Order of two Bloch levels at k = (1/2, 0, 1/2) in a rhombohedral lattice with space group R3̄m

A particle in the infinite continuum has H = −∇² + V, with

V = 0.2 C₁ − 0.05 C₂
C₁ = cos 3z
C₂ = cos(x + z) + cos(y − z) + cos(x − y − z)

The coordinates are the phases bᵢ·r of the conventional cell's reciprocal basis, so ∇² = ∂x² + ∂x∂y + ∂y² + 0.1∂z², with energies in units of ħ²b₁²/2m. Reciprocal vectors G = (h, j, l) have integer entries with j + l − h divisible by 3, and |G|² = h² + hj + j² + 0.1l².

At Bloch vector k = (1/2, 0, 1/2), sector A is even under (x, y, z) → (x, x − y, z), and odd under (−x, −x + y, −z). Sector B is even under (−x, −x + y, −z) and (x, x − y, z). Bound their lowest levels, E_A and E_B, and Δ = E_B − E_A.

Bounds are rounded outwards (lower ones down, upper ones up). Percentages and bounds on Δ come from the printed numbers.

Term by term V ≥ −(0.2×1 + 0.05×3) = −0.35, and subdividing the cell proves V ≥ v = −0.28.

Sector A has symmetrized waves of kinetic energy 0.275, 0.875, 0.975, …, of which nine are needed.

function | kinetic energy t | mean square
f₁ = sin(x/2 + z/2) | 0.275 | 1/2
f₂ = sin(x/2 − 5z/2) | 0.875 | 1/2
f₃ = cos(x/2 − y) sin(3z/2) | 0.975 | 1/4
f₄ = sin(x/2 + 7z/2) | 1.475 | 1/2
f₅ = sin(3x/2 − y − z/2) + sin(x/2 + y − z/2) | 1.775 | 1
f₆ = sin(3x/2 + 3z/2) | 2.475 | 1/2
f₇ = sin(3x/2 − 3z/2) | 2.475 | 1/2
f₈ = sin(3x/2 − y − 7z/2) + sin(x/2 + y − 7z/2) | 2.975 | 1
f₉ = sin(x/2 − 11z/2) | 3.275 | 1/2

C₁f₁ = (1/2) f₂ + (1/2) f₄
C₂f₁ = −(1/2) f₁ + f₃ + (1/2) f₅ + (1/2) f₆
Vf₁ = 0.025 f₁ + 0.1 f₂ − 0.05 f₃ + 0.1 f₄ − 0.025 f₅ − 0.025 f₆
C₁f₂ = (1/2) f₁ + (1/2) f₉
C₂f₂ = −f₃ − (1/2) f₄ + (1/2) f₇ + (1/2) f₈
Vf₂ = 0.1 f₁ + 0.05 f₃ + 0.025 f₄ − 0.025 f₇ − 0.025 f₈ + 0.1 f₉

So f₁ has energy θ = 0.275 + 0.025 = 0.3, and squared couplings (after normalization) w₂ = 0.1² = 0.01, w₃ = 0.05²/2 = 0.00125, w₄ = 0.1² = 0.01, w₅ = 0.025²×2 = 0.00125 and w₆ = 0.025² = 0.000625. Orthogonal to f₁ and f₂, H ≥ t + v ≥ 0.975 − 0.28 = 0.695. So E = 0.2681 is a lower bound if the Schur complement of H − E on f₁ and f₂ is nonnegative. Each other function lowers that by at most the product of its couplings over t + v − E, which leaves 1/2 × [[a, b], [b, c]], with
a = 0.0319 − 0.00125/0.4269 − 0.01/0.9269 − 0.00125/1.2269 − 0.000625/1.9269 ≥ 0.01684
c = 0.6069 − 0.00125/0.4269 − 0.000625/0.9269 − 0.000625/1.9269 − 0.00125/2.4269 − 0.01/2.7269 ≥ 0.59879
|b| = |0.1 + 0.00125/0.4269 − 0.0025/0.9269| ≤ 0.10024
As a > 0 and ac ≥ b², E_A ≥ 0.2681. From above, f₁ + u f₂ has energy (0.3 + 0.2 u + 0.875 u²)/(1 + u²), and u = −0.17 gives E_A ≤ 0.2832.

Sector B starts at t = 0.275, 0.875, 0.975, …, of which nine are needed.

function | t | mean square
g₁ = cos(x/2 + z/2) | 0.275 | 1/2
g₂ = cos(x/2 − 5z/2) | 0.875 | 1/2
g₃ = cos(x/2 − y) cos(3z/2) | 0.975 | 1/4
g₄ = cos(x/2 + 7z/2) | 1.475 | 1/2
g₅ = cos(3x/2 − y − z/2) + cos(x/2 + y − z/2) | 1.775 | 1
g₆ = cos(3x/2 + 3z/2) | 2.475 | 1/2
g₇ = cos(3x/2 − 3z/2) | 2.475 | 1/2
g₈ = cos(3x/2 − y − 7z/2) + cos(x/2 + y − 7z/2) | 2.975 | 1
g₉ = cos(x/2 − 11z/2) | 3.275 | 1/2

C₁g₁ = (1/2) g₂ + (1/2) g₄
C₂g₁ = (1/2) g₁ + g₃ + (1/2) g₅ + (1/2) g₆
Vg₁ = −0.025 g₁ + 0.1 g₂ − 0.05 g₃ + 0.1 g₄ − 0.025 g₅ − 0.025 g₆
C₁g₂ = (1/2) g₁ + (1/2) g₉
C₂g₂ = g₃ + (1/2) g₄ + (1/2) g₇ + (1/2) g₈
Vg₂ = 0.1 g₁ − 0.05 g₃ − 0.025 g₄ − 0.025 g₇ − 0.025 g₈ + 0.1 g₉

Here θ = 0.275 − 0.025 = 0.25, and w₂ = 0.1² = 0.01, w₃ = 0.05²/2 = 0.00125, w₄ = 0.1² = 0.01, w₅ = 0.025²×2 = 0.00125 and w₆ = 0.025² = 0.000625. Keeping g₁ and g₂, with E = 0.2203 below 0.975 − 0.28:
a = 0.0297 − 0.00125/0.4747 − 0.01/0.9747 − 0.00125/1.2747 − 0.000625/1.9747 ≥ 0.01551
c = 0.6547 − 0.00125/0.4747 − 0.000625/0.9747 − 0.000625/1.9747 − 0.00125/2.4747 − 0.01/2.7747 ≥ 0.64699
|b| = |0.1 − 0.00125/0.4747 + 0.0025/0.9747| ≤ 0.09994
As a > 0 and ac ≥ b², E_B ≥ 0.2203. From above, g₁ + u g₂ has energy (0.25 + 0.2 u + 0.875 u²)/(1 + u²), and u = −0.16 gives E_B ≤ 0.2344.

So far −0.0629 ≤ Δ ≤ −0.0337, which already puts B lower. Now let P project on a sector's n functions of least kinetic energy, listed above or not. Ritz's upper bound ignores the rest. Schur's lower bound keeps the couplings to them, but lowers V to −0.28 among them. Aronszajn's lowers W = V + 0.28 ≥ 0 to WP(PWP)⁻¹PW, and also bounds the second level, which Temple's inequality needs.

sector | n | Ritz (upper) | Schur | Aronszajn | Temple | (upper − best lower)/splitting | time
A | 1 | 0.300 | 0.255 | 0.260 | 0.232 | 83% | 4 ms
A | 3 | 0.281 | 0.269 | 0.269 | 0.260 | 25% | 4 ms
A | 8 | 0.27192 | 0.27172 | 0.27173 | 0.27104 | 0.40% | 4 ms
A | 19 | 0.27174478 | 0.27174456 | 0.27174456 | 0.27174263 | 0.00046% | 5 ms
B | 1 | 0.250 | 0.210 | 0.215 | 0.191 | 73% | 4 ms
B | 3 | 0.234 | 0.221 | 0.221 | 0.213 | 27% | 5 ms
B | 8 | 0.22384 | 0.22368 | 0.22368 | 0.22319 | 0.33% | 5 ms
B | 19 | 0.22369864 | 0.22369844 | 0.22369844 | 0.22369696 | 0.00042% | 6 ms

Hence −0.04804634 ≤ Δ ≤ −0.04804592, and B is lower. Among all the levels at this k (uncertified), E_A is band 2 and E_B is band 1.

First-order perturbation theory gives Δ = −0.05. Second order gives 0.3 − 0.01/0.6 − 0.00125/0.7 − 0.01/1.2 − 0.00125/1.5 − 0.000625/2.2 ≈ 0.272097 for A, which is provably too high, by about 0.73% of |Δ|. For B it gives 0.25 − 0.01/0.6 − 0.00125/0.7 − 0.01/1.2 − 0.00125/1.5 − 0.000625/2.2 ≈ 0.222097, which is provably too low, by about 3.3% of |Δ|.

Against E_A ≈ 0.2717446 (from a more precise calculation), at n = 8 the Ritz value, 0.2719135, is 0.0001689 too high and the Schur bound, 0.2717272, is 0.0000174 too low. The omitted part of the state has mean kinetic energy 3.2 and mean potential −0.01 (uncertified), where the bound assumes −0.28. Giving every omitted function the least of their kinetic energies, 2.775, makes the Schur bound 0.2716876, which multiplies its error by 3.3. Using the floor −0.35 instead makes the Schur bound 0.2717221, which multiplies its error by 1.3.